Effective mass along ∇z from the ground state's density, in a tetragonal lattice with space group P4₂/mnm

In the infinite continuum, H = −∇² + (∇²√ρ)/√ρ has ground state √ρ, where

ρ = 1 + 0.25 C₁ + 0.8 C₂ + 0.25 C₃
C₁ = cos x cos z + cos y cos z
C₂ = sin x sin y cos z
C₃ = cos 2z

The coordinates are the phases of the reciprocal basis vectors, in which ∇² = ∂x² + ∂y² + 0.75∂z². For small k along ∇z the lowest band is φ|k|². Bound φ = m/m*, which is also a mean-field condensate's superfluid fraction at this density.

Bounds are rounded outwards (lower ones down, upper ones up). Percentages come from the printed numbers.

For periodic u, the state √ρ exp(iκ(z + u)) has energy κ²J, where J = ⟨ρ|∇(z + u)|²⟩ is a mean over the cell. The best u is exact to order κ², so φ = min J/0.75. Subdividing the cell proves 0.36 ≤ ρ ≤ 2.13, so φ ≥ 0.36. By Cauchy–Schwarz, any conserved current also gives a lower bound. A uniform one gives φ ≥ 1/⟨1/ρ⟩ ≥ 0.87, and straight streamlines (Leggett) the mean of each line's harmonic mean, φ ≥ 0.88. At fixed z, ρ averages to 1 + 0.25 cos 2z, so the best u(z) gives the harmonic mean of that, φ ≤ 0.969.

Any u has a residual r = ∇·ρ∇(z + u), and correcting it would lower J by exactly ⟨r (−∇·ρ∇)⁻¹ r⟩. Replacing ρ there by its extremes puts the minimum between J − R/0.36 and J − R/2.13, where R = ⟨r (−∇²)⁻¹ r⟩. These ten waves are needed, with −∇²f = tf:

wave | t | mean square
f₁ = cos x sin z + cos y sin z | 1.75 | 1/2
f₂ = sin x sin y sin z | 2.75 | 1/8
f₃ = sin 2z | 3 | 1/2
f₄ = cos x cos y sin 2z | 5 | 1/8
f₅ = cos 2x sin 2z + cos 2y sin 2z | 7 | 1/2
f₆ = cos x sin 3z + cos y sin 3z | 7.75 | 1/2
f₇ = sin 2x sin y sin 2z + sin x sin 2y sin 2z | 8 | 1/4
f₈ = sin x sin y sin 3z | 8.75 | 1/8
f₉ = cos 2x cos 2y sin 2z | 11 | 1/8
f₁₀ = sin 4z | 12 | 1/2

∇z·∇C₁ = −0.75 f₁, ∇z·∇C₂ = −0.75 f₂ and ∇z·∇C₃ = −1.5 f₃. So u = 0 has r = −0.1875 f₁ − 0.6 f₂ − 0.375 f₃ and R = 0.1875²×(1/2)/1.75 + 0.6²×(1/8)/2.75 + 0.375²×(1/2)/3 ≈ 0.04985, giving 0.815 ≤ φ ≤ 0.969, which gains nothing from below. Next vary u in f₁, f₂ and f₃.

−∇·(C₁∇f₁) = (3/4) f₃ + (5/2) f₄ + (7/8) f₅
−∇·(C₂∇f₁) = (7/8) f₇
−∇·(C₃∇f₁) = −(1/8) f₁ + (13/8) f₆
−∇·(C₁∇f₂) = (9/8) f₇
−∇·(C₂∇f₂) = (3/16) f₃ − (7/16) f₅ + (11/16) f₉
−∇·(C₃∇f₂) = −(5/8) f₂ + (17/8) f₈
−∇·(C₁∇f₃) = (3/4) f₁ + (9/4) f₆
−∇·(C₂∇f₃) = (3/4) f₂ + (9/4) f₈
−∇·(C₃∇f₃) = 3 f₁₀

With coefficients c₁, c₂ and c₃, J = 0.75 + 0.1875 c₁ + 0.15 c₂ + 0.375 c₃ + 0.859375 c₁² + 0.1875 c₁c₃ + 0.32421875 c₂² + 0.15 c₂c₃ + 1.5 c₃². Near its minimum, u = −0.1 f₁ − 0.21 f₂ − 0.11 f₃ has J ≈ 0.7051 and
r = 0.005 f₁ + 0.0106875 f₂ + 0.00525 f₃ + 0.0625 f₄ − 0.051625 f₅ + 0.1025 f₆ + 0.1290625 f₇ + 0.3095625 f₈ + 0.1155 f₉ + 0.0825 f₁₀.
Then R ≈ 0.00331 (its largest parts being 41% from f₈, 20% from f₆ and 16% from f₇), so 0.927 ≤ φ ≤ 0.939. The best u has the symmetry of ∇z·∇ρ, and all such waves up to a cutoff give:

symmetrized waves in u | J/0.75 ≤ | φ ≥ | φ ≤ | width/(1 − φ) | time
3 with t ≤ 3 | 0.9401 | 0.9282 | 0.9381 | 16% | 0.5 ms
7 with t ≤ 7.75 | 0.9389 | 0.9314 | 0.9376 | 9.7% | 0.5 ms
16 with t ≤ 13 | 0.93645 | 0.93563 | 0.93632 | 1.1% | 0.4 ms
36 with t ≤ 23 | 0.936198 | 0.936143 | 0.936189 | 0.072% | 0.7 ms
80 with t ≤ 39 | 0.9361805 | 0.9361771 | 0.9361799 | 0.0044% | 1 ms
176 with t ≤ 67.75 | 0.93617933 | 0.93617926 | 0.93617932 | 9.4×10⁻⁵% | 2 ms

So 1.06817142 ≤ m*/m ≤ 1.06817150. Second order in ρ − 1 gives 1 − 0.04985/0.75, which is provably too low, by about 4.1% of 1 − φ. Along ∇x, φ lies in [0.9607, 0.9608], so that direction is lighter.

Changing the modulation gives:

ρ | second order | certified φ
1 + 0.125 C₁ + 0.4 C₂ + 0.125 C₃ | 0.9834 | [0.9839, 0.9840]
1 − 0.125 C₁ − 0.4 C₂ − 0.125 C₃ | 0.9834 | [0.9819, 0.9820]
1 + 0.8 C₂ + 0.25 C₃ | 0.9469 | [0.9481, 0.9482]
1 + 0.25 C₁ + 0.25 C₃ | 0.9554 | [0.9567, 0.9568]
1 + 0.25 C₁ + 0.8 C₂ | 0.9648 | [0.9621, 0.9622]